Stark shift of 3-fluorobenzaldehyde at 10 kV/cm

Treat 3-fluorobenzaldehyde (SMILES O=Cc1cccc(F)c1), with the dihedral C(on the substituted side)–C–C–O near 180°, as a rigid rotor with principal axes a, b and c, ignoring nuclear spin and any torsion or inversion (whose tunnelling can average away a component of a real dipole). Its calculated dipole (B3LYP/def2-SVPD) is 2.09 D along the a axis and 0.54 D along the b axis. With no angular momentum about the field, a state is a function of the field's direction n = (x, y, z) in the frame (a, b, c). In GHz, with its rounded rotational constants, a coupling of 0.5034 per D·kV/cm and L = −i n×∇ on the unit sphere,

H = 3.65 L_x² + 1.11 L_y² + 0.849 L_z² − 10.5x − 2.7y.

Bound its lowest eigenvalue E, and how well 10 kV/cm orients the dipole. All claims are about this model, not about experiment.

Bounds, including derived ones and any figure marked "at least", are rounded outwards (lower ones down, upper ones up), and the field term's minimum is rounded down. Gaps and percentages come from the printed bounds.

The field term alone gives E ≥ −10.8416. To use the kinetic energy, take Barta's bound E ≥ min Hψ/ψ with ψ = exp(k·n). The linear part of this local energy is (1.959k_x − 10.5)x + (4.499k_y − 2.7)y, when k_z = 0, and the rest is −3.65(n×k)_x² − 1.11(n×k)_y² − 0.849(n×k)_z². Cancelling the linear part, with k ≈ (5.36, 0.6, 0), proves E ≥ −33.3, worse than before. The better choice k = (1.9, 0.3, 0) has

Hψ/ψ ≈ −6.7779x − 1.3503y − 0.0764x² + 0.9679xy − 3.0649y² − 4.3356z².

Add 4.336(x² + y² + z² − 1), which is zero, and complete the squares:

4.26(x + 0.1136y − 0.7956)² + 1.216(y − 0.2386)² + 0.0004z² − 7.1015.

Done in exact fractions, this gives E ≥ −7.102.

From above, k = (2.3, 0.38, 0) has |⟨n⟩| = coth 2|k| − 1/(2|k|) = 0.785695, with |k| = 2.33118, and energy (0.785695/2.33118)(0.9795·2.3² + 2.2495·0.38² − 10.5·2.3 − 2.7·0.38). Hence E ≤ −6.629.

For a convergent ladder, keep the spherical harmonics up to J, and within the rest replace the field term by its minimum, about −10.8416. That lowers H and leaves only shell J + 1 coupled; higher shells lie above 0.849(J + 2)(J + 3) − 10.8416. At J = 0 the coupled levels solve E = −10.5²/[3(−8.88 − E)] − 2.7²/[3(−6.34 − E)], the rest of shell 1 lies at −6.08, and the bound is the least of all these.

J | lower | Ritz (upper) | gap/|E| | time
0 | −13 | 0 | 196% | 5 ms
1 | −9.3 | −5.3 | 60% | 6 ms
2 | −6.93 | −6.46 | 7.1% | 6 ms
3 | −6.657 | −6.635 | 0.33% | 7 ms
4 | −6.64810 | −6.64752 | 0.0087% | 7 ms
5 | −6.6479273 | −6.6479180 | 0.00014% | 9 ms
6 | −6.6479252 | −6.6479251 | 1.5×10⁻⁶% | 10 ms

So the exponentials miss E by 6.8% from below and 0.28% from above, and the ladder passes them at J = 2 and J = 3. Second-order perturbation theory, −(10.5²/1.959 + 2.7²/4.499)/3 = −19.3, is too low by at least 12. Harmonic libration about the field, with quanta 4.291 and 5.243, gives half their sum less 10.8416, or −6.075, too high by at least 0.57. Taken alone, the dipole along a gives [−6.4724, −6.4723] and the dipole along b gives [−0.50299, −0.50298]; their sum is too low by at least 0.32.

E is concave in the field, and its slope against the relative field is −√(10.5² + 2.7²)⟨cos⟩, for the angle between dipole and field. At 9.9 and 10.1 kV/cm it is at least −6.56344 and −6.73254, against at most −6.64792 midway. So (−6.56344 + 6.64792)/0.01 ≤ √(10.5² + 2.7²)⟨cos⟩ ≤ (−6.64792 + 6.73254)/0.01, and for 3-fluorobenzaldehyde ⟨cos⟩ lies in [0.7792, 0.7806]. The last Ritz state has ⟨n⟩ = (0.772, 0.13, 0), uncertified, for a dipole along (0.968, 0.249, 0). The next eigenvalue of this H, 1.959 above E without a field, lies in [−0.0863602, −0.0863566] by the last row's matrices, which is 6.56156 to 6.56157 above it.

Gaps and ratios use the printed bounds unless stated. Intermediate decimals and uncertified values are each rounded from full precision. The comparisons with E use the table's best bounds, which are tighter than the worked exponentials'.